Weighted clusters for the spin-1/2 J–Q model on a 1/4-depleted body-centred cubic lattice, J = (0.8, 0.8, 1, 0.4), Q = 5

Spins 1/2 sit on an infinite body-centred cubic lattice with 1/4 of its sites removed. Its 3D cell has six sites (A1 to A4, B1, B2), and A3(0,1,0) is A3 shifted by (0,1,0) cells. Each cell's 18 bonds form four symmetry classes:
class 1, J₁ = 0.8: A1–A3(0,1,0), A1–A3(1,1,0), A2–A4(0,0,1), A2–A4(1,0,1) (making chains)
class 2, J₂ = 0.8: A1–A2, A1–A2(1,0,0), A3–A4, A3–A4(1,0,0) (making chains)
class 3, J₃ = 1: B1–B2, B1–B2(1,0,0) (making chains)
class 4, J₄ = 0.4: A1–B2, A1–B2(1,0,0), A2–B1, A2–B1(−1,0,0), A3–B1, A3–B1(−1,0,0), A4–B2, A4–B2(−1,0,0) (making one-dimensional strands)
H = Σ J Sᵢ·Sⱼ − Q Σ R counts each bond once, with Q = 5 and ħ = 1. Each cell has a term R on the rings A1–A2–A4(1,0,1)–A2(1,0,0), A1–A2(1,0,0)–A1(1,0,0)–A3(1,1,0), A1–A3(0,1,0)–A4(1,1,0)–A3(1,1,0) and A2–A4(0,0,1)–A3(0,0,1)–A4(1,0,1). On a ring 1–2–3–4, R = Π₁₂Π₃₄ + Π₁₄Π₂₃, with the singlet projector Πᵢⱼ = 1/4 − Sᵢ·Sⱼ. Bound the ground-state energy per site, e.

Bounds are rounded outwards (lower ones down, upper ones up). Unless stated otherwise, gaps and percentages come from the printed numbers.

Let c₁, c₂, c₃, c₄ be the means of ⟨S·S⟩ over each class and r that of ⟨R⟩ over the rings. Then e = (8/15)c₁ + (8/15)c₂ + (1/3)c₃ + (8/15)c₄ − (10/3)r. One bond has S·S = −3/4, 1/4 at total spin 0, 1, with levels −0.6, 0.2 in classes 1 and 2; −0.75, 0.25 in class 3; −0.3, 0.1 in class 4. R lies between 0 and 3/2. Term by term, e ≥ −(4/3) × 0.6 − (1/3) × 0.75 − (4/3) × 0.3 − (2/3) × 7.5 = −6.4500.

Any state bounds e from above. These repeat a unit along the given cell vectors, perhaps with commuting or disjoint gates on top, so that interval arithmetic can evaluate them on the infinite lattice.
optimized unit | repeated by | e ≤
six unentangled spins | (1,0,0) (0,1,0) (0,0,1) | −2.15 + 10⁻⁶
one 16-site and one 8-site cluster | (2,1,−1) (1,0,1) (1,−1,0) | −3.0633
one 16-site and one 8-site cluster joined by four 4-site gates | (2,0,1) (2,0,−1) (0,1,0) | −3.1579

For Anderson's cluster bound, spread one cell's total couplings, 3.2 for c₁, 3.2 for c₂, 2 for c₃, 3.2 for c₄ and −20 for r, over the matching terms in a cluster, to make an operator W. Averaged over its symmetry copies, ⟨W⟩ = 6e in the ground state, so e ≥ λ/6 for its lowest eigenvalue λ. The weights can be tuned, and other terms added with weights that cancel over equivalent places, since neither changes that average. These are five of 37 clusters tried with tuned weights, each the best trade-off of bound and simplicity in its size range, except IV, picked as a weaker contrast:
I, a square with four of its 14 neighbours: A1, A2, B1, B2(1,0,0), A2(1,0,0), B2, A1(−1,0,0), A4(1,0,1)
II, A1 with its six neighbours and three further sites: A1, A2, A2(1,0,0), B1, B2, B2(1,0,0), A3(0,1,0), A3(1,1,0), A1(1,0,0), A1(−1,0,0)
III, A1 with its six neighbours and six further sites: A1, A2, A2(1,0,0), B1, A3(0,1,0), A3(1,1,0), B1(0,1,0), B2, B2(1,0,0), A4(1,0,1), A1(1,0,0), A1(−1,0,0), A4(1,1,0)
IV, a class-4 square with five of its 15 neighbours and four further sites: A1, B2, A4(1,0,0), B2(1,0,0), B1, A2(0,0,−1), A3(0,1,0), A2(1,0,−1), A3(1,1,0), A1(0,0,−1), A4(1,1,0), B1(0,1,0), B1(0,0,−1)
V, A1 with its six neighbours and seven further sites: A1, A2, A2(1,0,0), B1, A3(0,1,0), A3(1,1,0), B1(0,1,0), B2, B2(1,0,0), A4(1,0,0), A1(1,0,0), A1(−1,0,0), A4(1,0,1), A4(1,1,0)

The table has certified lower bounds on e, with the number of free weights in brackets. The gap is from a row's best bound to the best trial state's energy, relative to 2.7412, that state's depth below the infinite-temperature energy −5/12.
cluster | sites | bonds by class | equal weights | tuned weights | added pair terms | added four-site terms | gap | seconds
I | 8 | 2+3+2+5 | −5.6801 | −4.4413 (8) | −4.4344 (14) | −4.4254 (80) | 46% | 0.5
II | 10 | 4+4+2+6 | −4.4037 | −3.7118 (4) | −3.6924 (8) | −3.6841 (31) | 19% | 0.6
III | 13 | 6+6+2+8 | −3.9968 | −3.6155 (9) | −3.5344 (23) | not run | 14% | 4
IV | 13 | 4+4+2+8 | −5.7049 | −5.7049 (1) | −5.7043 (4) | not run | 93% | 0.6
V | 14 | 6+6+2+10 | −4.0161 | −3.6155 (10) | −3.5342 (25) | not run | 14% | 6
On V, tuned weights close 47% of the gap from −4.0161 and added pair terms 9.5%. The 10 sites of II beat the 13 of IV by 2.0202.

Number the sites of III from 1 to 13. Each row's terms share its weight evenly.
for | terms | equal weight | mean in a ground state of that W | tuned weight
c₁ | 1–5, 1–6 | 16/15 | −0.327 | 16.1
c₁ | 2–10, 3–10 | 16/15 | −0.414 | −6.7
c₁ | 5–12, 6–11 | 16/15 | −0.402 | −6.2
c₂ | 1–2, 1–3 | 16/15 | −0.326 | 16.2
c₂ | 2–12, 3–11 | 16/15 | −0.404 | −6.2
c₂ | 5–13, 6–13 | 16/15 | −0.415 | −6.8
c₃ | 4–8, 4–9 | 2 | −0.497 | 2
c₄ | 1–8, 1–9 | 0.8 | −0.071 | 4
c₄ | 2–4, 3–4 | 0.8 | −0.087 | −0.4
c₄ | 5–7, 6–7 | 0.8 | −0.061 | 0
c₄ | 8–12, 9–11 | 0.8 | −0.248 | −0.4
r | 1–2–10–3 | −5 | 1.014 | −5.1
r | 1–3–11–6, 12–2–1–5 | −10 | 1.001 | −9.7
r | 1–5–13–6 | −5 | 1.018 | −5.2
Equal weights let c₄ be −0.248 on 8–12 but −0.061 on the equivalent 5–7. Tuning gives these two terms the weights −0.20 and 0, and both means become −0.099 in a mixture of the tuned W's lowest states. For total Sᶻ = 1/2, 3/2, 5/2, 7/2, 9/2, W's lowest levels are −21.6978, −21.6840, −21.6635, −20.7281, −19.7361, and no other sector goes below the least of them. With these rounded weights, interval Cholesky factorization proves W ≥ −21.6979, so e ≥ −3.6164. The table's −3.6155 comes from a separate certificate, with the weights tuned to seven decimals.

That optimum still tells apart operators that the lattice makes equivalent. Added terms equalize the sets (a), (b) and (c) in turn, each the best of up to four tried, using six of the 14 further free weights.
set | added terms | mean just before its turn | weight
(a) | S·S on 1–4 | 0.076 | −1.2
(a) | S·S on 2–8, 3–9 | 0.135 | 1.21
(a) | S·S on 7–13 | 0.052 | −0.01
(b) | S·S on 1–7 | 0.048 | −0.78
(b) | S·S on 4–10 | 0.136 | −0.03
(b) | S·S on 5–8, 6–9 | 0.123 | 0.81
(c) | S·S on 1–11, 1–12 | 0.170 | −5.89
(c) | S·S on 2–3 | 0.214 | 2.92
(c) | S·S on 5–6 | 0.214 | 2.97
The 14 earlier weights are now 17.16, −8.25, −5.71, 17.29, −5.72, −8.37, 2, 4.14, −0.09, −0.48, −0.37, −6.34, −7.24, −6.42. With this rounding, W ≥ −21.3690, so e ≥ −3.5615, a gain of 0.0549. With unrounded weights, the three steps bring 26%, 12% and 62% of the gain. The table's −3.5344 comes from a separate certificate, with all 23 free weights tuned to seven decimals.

The best lower bound is the table's entry for V with added pair terms, whose certificate isn't printed. So −3.5342 ≤ e ≤ −3.1579, which is 1.0079 to 1.3842 below the unentangled state's −2.15. Diagonalizing 18 sites with periods (2,0,−1) (1,0,1) (0,1,0) gives an uncertified −3.3946.
uncertified mean | optimum of cluster V | best trial state | difference × coefficient in e
c₁ | −0.3357 | −0.3191 | 0.0089
c₂ | −0.3352 | −0.3191 | 0.0086
c₃ | −0.4847 | −0.4061 | 0.0262
c₄ | −0.0840 | −0.1259 | −0.0223
r | 0.8910 | 0.7845 | 0.3550
The last column adds up to 0.3764, which differs from cluster V's gap of 0.3763 owing to rounding.

Retuning cluster III, without added terms, at other values of Q gives these bounds, beside some of its uncertified means:
Q | e ≥ | r
2 | −1.8103 | 0.89
3 | −2.4088 | 0.90
4 | −3.0112 | 0.91
6 | −4.2210 | 0.91
7 | −4.8271 | 0.91
9 | −6.0406 | 0.91
Used as a trial state at another Q, the original ground state has energy e + (−(2/3)r)(Q − 5), which can't be below that row's bound. Since e ≤ −3.1579, Q = 9 gives r ≤ (−6.0406 + 3.1579)/(−8/3) ≤ 1.082 and Q = 2 gives r ≥ (−1.8103 + 3.1579)/2 ≥ 0.673.